29 + 12 unequal charges on the sphere S⁴ with the Coulomb repulsion 1/r

41 classical particles lie on the unit sphere in ℝ⁵: 29 of kind A with charge q = 1 and 12 of kind B with charge q = 3. A pair at chord distance r has the energy qq′ times 1/r. Enclose the lowest total energy E₀.

Bounds are rounded outwards (lower ones down, upper ones up). Unless stated otherwise, gaps come from the printed bounds.

With t = x·y = 1 − r²/2, two unit charges have f(t) = 1/(2 − 2t)^(1/2). The zonal polynomials of S⁴ are P₁ = t, P₂ = (5t² − 1)/4, P₃ = (7t³ − 3t)/4, P₄ = (21t⁴ − 14t² + 1)/8, … By the addition theorem, Σ_ij z_i z_j P_k(t_ij) ≥ 0 for any weights z.

First take z = q. Then any h = Σ c_k P_k ≤ f with c₁, c₂, … ≥ 0 gives E₀ ≥ [4225c₀ − 137h(1)]/2, as Σq = 65 and Σq² = 137. That is the Delsarte–Yudin problem for M = 4225/137 ≈ 30.839 equal particles. If their low multipoles vanished, a particle's partners would have Σ t^j = M⟨t^j⟩ − 1, with the uniform average ⟨t^j⟩, that is −1, 5.1679, −1, 1.6434, −1, 0.4685, … The best h of degree m touches f at the nodes t of their Gauss or Radau rule, with weights w, and proves 68.5 Σ w f. The table uses the unrounded t and w.
m | t (w) | f(t) | lower bound
1 | −0.034 (29.84) | 0.6955 | 1421
2 | −1 (4.64), 0.145 (25.2) | 0.5000, 0.7645 | 1478.5
3 | −0.498 (13.24), 0.337 (16.6) | 0.5777, 0.8684 | 1511.3
4 | −1 (1.06), −0.372 (14.54), 0.384 (14.25) | 0.5000, 0.6036, 0.9008 | 1516.28
5 | −0.950 (1.34), −0.359 (14.42), 0.387 (14.09) | 0.5063, 0.6066, 0.9028 | 1516.46

A single h touches f at the same t for all pairs, whatever their charges. Instead give pairs of the kinds a and b their own h_ab = c_ab + Σ G_k[a, b] P_k ≤ f. If the matrices G_k are positive semidefinite, each multipole term T_k = ½ Σ_ij q_i q_j G_k[a_i, a_j] P_k(t_ij) is nonnegative, and E is a constant plus Σ_pairs qq′(f − h_ab) + Σ T_k. A certificate of degree 4, checked in interval arithmetic, is
h_AA = 0.778329 + 0.49581 P₁ + 0.35127 P₂ + 0.22449 P₃ + 0.0907 P₄
h_AB = 0.775202 + 0.47133 P₁ + 0.30829 P₂ + 0.16434 P₃ + 0.05217 P₄
h_BB = 0.769801 + 0.44806 P₁ + 0.27057 P₂ + 0.12233 P₃ + 0.03001 P₄
The G_k pass an exact positivity test, with determinants 6.6×10⁻⁷, 4.0×10⁻⁷, 0.00045, 2.0×10⁻⁷. The constant is qq′c_ab for each pair, less ½q² Σ_k G_k[a, a] for each particle:
E₀ ≥ 406 × 0.778329 + 1044 × 0.775202 + 594 × 0.769801 − 14.5 × 1.16227 − 54 × 0.87097 = 1518.688961.

Semidefinite programs give the best certificates. The middle columns are the dual optimum's nearest shell with at least 0.05 partners, as t (partners), and are uncertified.
degree | A around A | A around B | B around B | lower bound | seconds
1 | 0.001 (28) | −0.03 (29) | −0.063 (11) | 1421.9 | 0.05
2 | 0.202 (24.18) | 0.149 (23.73) | 0.094 (9.69) | 1479.0 | 0.07
4 | 0.53 (10.91) | 0.387 (13.93) | 0.249 (6.57) | 1518.69 | 0.1
5 | 0.58 (8.62) | 0.404 (13.07) | 0.243 (6.83) | 1520.48 | 0.1
6 | 0.574 (9.26) | 0.419 (11.4) | 0.257 (7.04) | 1520.896 | 0.2
10 | 0.568 (10.69) | 0.421 (9.58) | 0.269 (7.67) | 1520.954 | 0.3
18 | 0.568 (10.69) | 0.421 (9.58) | 0.269 (7.67) | 1520.954 | 0.6

The best of 800 numerical descents has its nearest pairs in these ranges (up to four in a row).
pairs | t (partners) | energy of all such pairs
A around A | 0.69 to 0.38 (9.17), 0.26 to 0.2 (0.41), 0.13 to −0.29 (12.21), −0.41 to −0.43 (0.41) | 314.882
A around B | 0.53 to 0.27 (11), 0.18 to 0.16 (1), 0.03 to −0.01 (0.67), −0.08 to −0.37 (13.33) | 780.097
B around B | 0.35 to 0.23 (6.33), −0.23 (0.33), −0.45 to −0.5 (1.67), −0.58 to −0.59 (1.33) | 426.777
So 1520.954 ≤ E₀ ≤ 1521.756. Relative to the correlation energy (the 113.4 saved over random positions), the gap is 4.7% with a single h of degree 5, and with matrices 88% at degree 1, 38% at 2, 2.7% at 4, 1.1% at 5, 0.76% at 6, 0.71% at 10 and 0.71% at 18.

From unrounded values, the last gap comes from f − h on AB pairs (27%), f − h on AA pairs (15%), T₆ (14%), T₇ (13%) and other terms, each no larger (31% in all). In the degree-18 certificate, the top eigenvectors of G₁, G₂, …, times the charges, weight a B 2.8, 2.48, 1.97, 1.28, 0.38, −0.74 times as much as an A, against the charge ratio 3.